Ising model on the Kekulé-distorted honeycomb lattice: how to share the energy among clusters

The infinite Kekulé-distorted honeycomb lattice has sites (0,−2), (2,−2), (−2,0), (2,0), (−2,2), (0,2), repeated with periods (7,0) and (0,7), with metric R² = x² + xy + y². Each site has a spin σ = ±1, and H = Σ J σᵢσⱼ − Σ h σᵢ, counting each pair once, with couplings labelled by symmetry class.

class | R² | example | pairs per site
1 | 4 | (2,0) to (0,2) | 1
2 | 9 | (2,0) to (5,0) | 1/2
3 | 12 | (−2,0) to (0,2) | 1

Bound the ground-state energy per site, E₀, for (J₁, J₂, J₃, h) = (4, 3, 4, 2), (3, 1, 1, 4) and (5, 1, 1, 6).

With spatial averages M = ⟨σ⟩ and C = ⟨σᵢσⱼ⟩, the energy per site is E = J₁C₁ + (1/2)J₂C₂ + J₃C₃ − hM. If a cluster's energy ε averages to E over its symmetry images, then E₀ ≥ min ε. Equal shares divide each coefficient by the number of such terms in the cluster. Optimized shares, from a linear program, move weight between terms that are congruent under the lattice's symmetries. Consistent marginals also allow differences of congruent products that are not in H, which average to zero too. Every bound is checked exactly on all states. The clusters need not be nested, and a site's letter also stands for its value.

sites | cluster | terms in M, C₁, C₂, C₃ | states up to symmetry
4 | a (2,−2), b (2,0), c (5,0), d (0,2) | 4, 2, 1, 1 | 12
6 | a (2,−2), b (7,−2), c (2,0), d (5,0), e (0,2), f (5,2) | 6, 4, 1, 2 | 24
8 | a (0,−2), b (9,−2), c (−2,0), d (2,0), e (5,0), f (9,0), g (−2,2), k (7,2) | 8, 4, 1, 6 | 88
9 | a (0,−2), b (2,−2), c (7,−2), d (−2,0), e (2,0), f (5,0), g (−2,2), k (0,2), l (5,2) | 9, 8, 1, 7 | 288
12 | a (0,−2), b (2,−2), c (7,−2), d (9,−2), e (−2,0), f (2,0), g (5,0), k (9,0), l (−2,2), m (0,2), o (5,2), p (7,2) | 12, 12, 1, 12 | 1120

The 4-site cluster can be checked by hand. The table below lists its states up to symmetry, with their sums of the terms in M, C₁, C₂, C₃, and their energies.
For (4, 3, 4, 2), equal shares for (M, C₁, C₂, C₃) are (−1/2, 2, 3/2, 4), which gives ε₁ ≥ −11/2.
For (3, 1, 1, 4), equal shares are (−1, 3/2, 1/2, 1), which gives ε₂ ≥ −9/2. Adding (1/6)(a + d) + (1/2)c − (5/6)b, which averages to 0, gives ε₂′ ≥ −17/6.
For (5, 1, 1, 6), equal shares are (−3/2, 5/2, 1/2, 1), which gives ε₃ ≥ −15/2. Adding (1/4)(a + d) + c − (3/2)b, which averages to 0, gives ε₃′ ≥ −9/2.

abcd | sums of its terms | 2ε₁ | 2ε₂ | 6ε₂′ | 2ε₃ | 2ε₃′
++++ | 4, 2, 1, 1 | 15 | 1 | 3 | 1 | 1
+++− | 2, 0, 1, −1 | −7 | −5 | −17 | −7 | −8
++−+ | 2, 2, −1, 1 | 11 | 3 | 3 | 5 | 1
++−− | 0, 0, −1, −1 | −11 | −3 | −17 | −3 | −8
+−++ | 2, −2, −1, 1 | −5 | −9 | −17 | −15 | −9
+−+− | 0, 0, −1, −1 | −11 | −3 | −1 | −3 | 2
+−−+ | 0, −2, 1, 1 | 3 | −3 | −5 | −7 | −5
+−−− | −2, 0, 1, −1 | −3 | 3 | 11 | 5 | 6
−++− | 0, −2, 1, 1 | 3 | −3 | −13 | −7 | −9
−+−− | −2, −2, −1, 1 | −1 | −1 | −13 | −3 | −9
−−+− | −2, 2, −1, 1 | 15 | 11 | 39 | 17 | 21
−−−− | −4, 2, 1, 1 | 23 | 17 | 51 | 25 | 25

For (4, 3, 4, 2), take σ = −1 only where 2x − y ≡ 1, 2, 3, 10, 12, 13 mod 14 (12-site cell). Its moments (M, C₁, C₂, C₃) are (0, −1/3, −1, −1/3), so E₀ ≤ −25/6. The table gives a lowest state of each cluster under equal shares, and its lower bounds. Gaps, in brackets, are relative to the ordering energy (a uniformly random configuration’s energy minus this one’s), 25/6. Consistent marginals gain nothing over optimized shares on these clusters. An entry “same” repeats the bound to its left.

sites | lowest state | equal | optimized
4 | ++−− | −11/2 (32%) | same
6 | +++−−− | −11/2 (32%) | same
8 | +−−−+++− | −41/6 (64%) | −25/6
9 | +++−−+++− | −205/42 (17%) | −25/6
12 | +++−−−++++−+ | −29/6 (16%) | −25/6

So E₀ = −25/6. On 8 sites equal shares pick +−−−+++−, which, averaged over the cluster's symmetries, gives ⟨ag⟩ = 1 but ⟨ad⟩ = −1, although these are congruent.

For (3, 1, 1, 4), take σ = −1 only where 2x − y ≡ 1, 2, 12, 13 mod 14 (12-site cell). Its moments are (1/3, −1/3, −1/3, −1/3), so E₀ ≤ −17/6. Gaps, in brackets, are relative to the ordering energy, 17/6. Consistent marginals gain nothing over optimized shares on these clusters.

sites | lowest state | equal | optimized
4 | +−++ | −9/2 (59%) | −17/6
6 | +++−−+ | −10/3 (18%) | −17/6
8 | ++−+−−++ | −25/6 (47%) | −17/6
9 | +−+++−−++ | −73/21 (23%) | −17/6
12 | +++−−−++++−+ | −19/6 (12%) | −17/6

So E₀ = −17/6. On 4 sites equal shares pick +−++, which gives ⟨b⟩ = −1 but ⟨a⟩ = 1.

For (5, 1, 1, 6), take σ = −1 only where x − y ≡ 4, 5 mod 7 (6-site cell). Its moments are (0, −1, −1, 1), so E₀ ≤ −9/2. Gaps, in brackets, are relative to the ordering energy, 9/2. Consistent marginals gain nothing over optimized shares on these clusters.

sites | lowest state | equal | optimized
4 | +−++ | −15/2 (67%) | −9/2
6 | ++−−++ | −11/2 (22%) | −9/2
8 | ++−+−−++ | −20/3 (48%) | −9/2
9 | +−+−+−+−+ | −31/6 (15%) | −9/2
12 | +++−−−++++−+ | −9/2 | same

So E₀ = −9/2.

The linear programs for the two largest clusters took 0.1 s on 9 sites and 0.4 s on 12 sites.